The order of the levels of a Woods–Saxon well

In the continuum in three dimensions, H = −21∇² + V(r), in MeV and fm, with V(r) = −50/(1 + e^((r − 5.5)/0.8)). A level's label starts with its number of radial nodes plus one. In what order do the lowest levels come, and how short a proof does each step have?

Bounds are rounded outwards (lower ones down, upper ones up), and each staircase's heights away from the curve that it bounds, sometimes with an extra margin. Gaps between levels come from the printed numbers.

At a fixed energy ε, the reduced radial function obeys w″ = Qw, with Q = ℓ(ℓ + 1)/r² + (V − ε)/21. By Sturm's theorem its zeros count the sector's levels below ε, and raising Q can only remove zeros. So a staircase above Q can prove that one level is below ε, and a staircase below Q that the next is above. The table lists consecutive levels from a validated integration, with the running number of states, not counting spin. It then gives the gap to the next level, between the middles of their intervals and relative to the lower one's binding energy, a separating ε, and the fewest steps found for the two staircases, with at most 60 each and round radii.

level | E between | states | gap | ε | steps
1s | −41.32 and −41.31 | 1 | 18% | −39 | 5 + 2
1p | −33.86 and −33.85 | 4 | 25% | −30 | 8 + 3
1d | −25.45 and −25.44 | 9 | 7.0% | −24.6 | 33 + 17
2s | −23.66 and −23.65 | 10 | 31% | −21 | 7 + 4
1f | −16.36 and −16.35 | 17 | 13% | −15.7 | 43 + 33
2p | −14.30 and −14.29 | 20 | 52% | −9 | 10 + 9
1g | −6.875 and −6.874 | 29 | 21% | – | none found
2d | −5.432 and −5.431 | 34 | 5.2% | – | none found
3s | −5.151 and −5.150 | 35 | – | – | –

Three of these pairs of staircases are written out below. On a step of height ±k², let a be k times its length. Then y = w′/w becomes k(y + k tanh a)/(k + y tanh a) for +k², and k(y − k tan a)/(k + y tan a) for −k². w starts at zero, and the last step adds a zero if it's entered with y < −k. A wall is an infinitely high step, which starts w at zero or ends the count. Each row gives the radius where a step ends, its height (proved in interval arithmetic), a, the new y and the zeros so far. The proof itself uses unrounded a and y.

For 1p < −30, Q = 2/r² + 10/7 − 50/(21(1 + e^(1.25r − 6.875))), and a staircase above Q must give at least one zero:
r | height | a | y | zeros
0.68 | wall | – | ∞ | 0
1.25 | 3.379 | 1.048 | 2.354 | 0
1.8 | 0.34 | 0.3207 | 1.126 | 0
2.35 | −0.311 | 0.3067 | 0.5789 | 0
3.9 | −0.537 | 1.136 | −0.3697 | 0
4.6 | −0.274 | 0.3664 | −0.7827 | 0
5.5 | 0.305 | 0.4970 | −1.518 | 0
∞ | 1.443 | – | k ≈ 1.201 | 1

For 1d > −30, Q = 6/r² + 10/7 − 50/(21(1 + e^(1.25r − 6.875))), and a staircase below Q must give no zeros:
r | height | a | y | zeros
2.15 | 0.381 | 1.327 | 0.7107 | 0
5.3 | −0.288 | 1.690 | −0.5167 | 0
∞ | 0.303 | – | k ≈ 0.5505 | 0

For 2s < −21, Q = 1 − 50/(21(1 + e^(1.25r − 6.875))), and a staircase above Q must give at least two zeros:
r | height | a | y | zeros
2.25 | −1.34 | 2.605 | −1.944 | 0
4 | −1.06 | 1.802 | 0.2696 | 1
4.5 | −0.85 | 0.4610 | −0.1645 | 1
5 | −0.55 | 0.3708 | −0.4955 | 1
5.5 | −0.19 | 0.2179 | −0.7913 | 1
6.4 | 0.42 | 0.5833 | −1.256 | 1
∞ | 1.01 | – | k ≈ 1.005 | 2

For 1f > −21, Q = 12/r² + 1 − 50/(21(1 + e^(1.25r − 6.875))), and a staircase below Q must give no zeros:
r | height | a | y | zeros
2.55 | 0.522 | 1.842 | 0.7597 | 0
5.3 | −0.316 | 1.546 | −0.3947 | 0
6.4 | 0.088 | 0.3263 | −0.5187 | 0
∞ | 0.709 | – | k ≈ 0.8420 | 0

For 2p < −9, Q = 2/r² + 3/7 − 50/(21(1 + e^(1.25r − 6.875))), and a staircase above Q must give at least two zeros:
r | height | a | y | zeros
0.54 | wall | – | ∞ | 0
1 | 4.92 | 1.020 | 2.881 | 0
1.45 | 0.06 | 0.1102 | 1.269 | 0
1.9 | −0.98 | 0.4455 | 0.4940 | 0
4.4 | −1.36 | 2.915 | 0.8446 | 1
5 | −1.04 | 0.6119 | 0.08156 | 1
5.5 | −0.69 | 0.4153 | −0.2729 | 1
6 | −0.34 | 0.2915 | −0.5211 | 1
6.7 | 0.04 | 0.1400 | −0.7737 | 1
∞ | 0.45 | – | k ≈ 0.6708 | 2

For 1g > −9, Q = 20/r² + 3/7 − 50/(21(1 + e^(1.25r − 6.875))), and a staircase below Q must give no zeros:
r | height | a | y | zeros
2.4 | 1.568 | 3.005 | 1.258 | 0
2.9 | 0.514 | 0.3585 | 0.9385 | 0
3.3 | 0.027 | 0.06573 | 0.6904 | 0
3.7 | −0.265 | 0.2059 | 0.4554 | 0
5.1 | −0.439 | 0.9276 | −0.2236 | 0
5.5 | −0.285 | 0.2135 | −0.3733 | 0
6 | −0.101 | 0.1589 | −0.5226 | 0
6.6 | 0.153 | 0.2347 | −0.6248 | 0
∞ | 0.407 | – | k ≈ 0.6380 | 0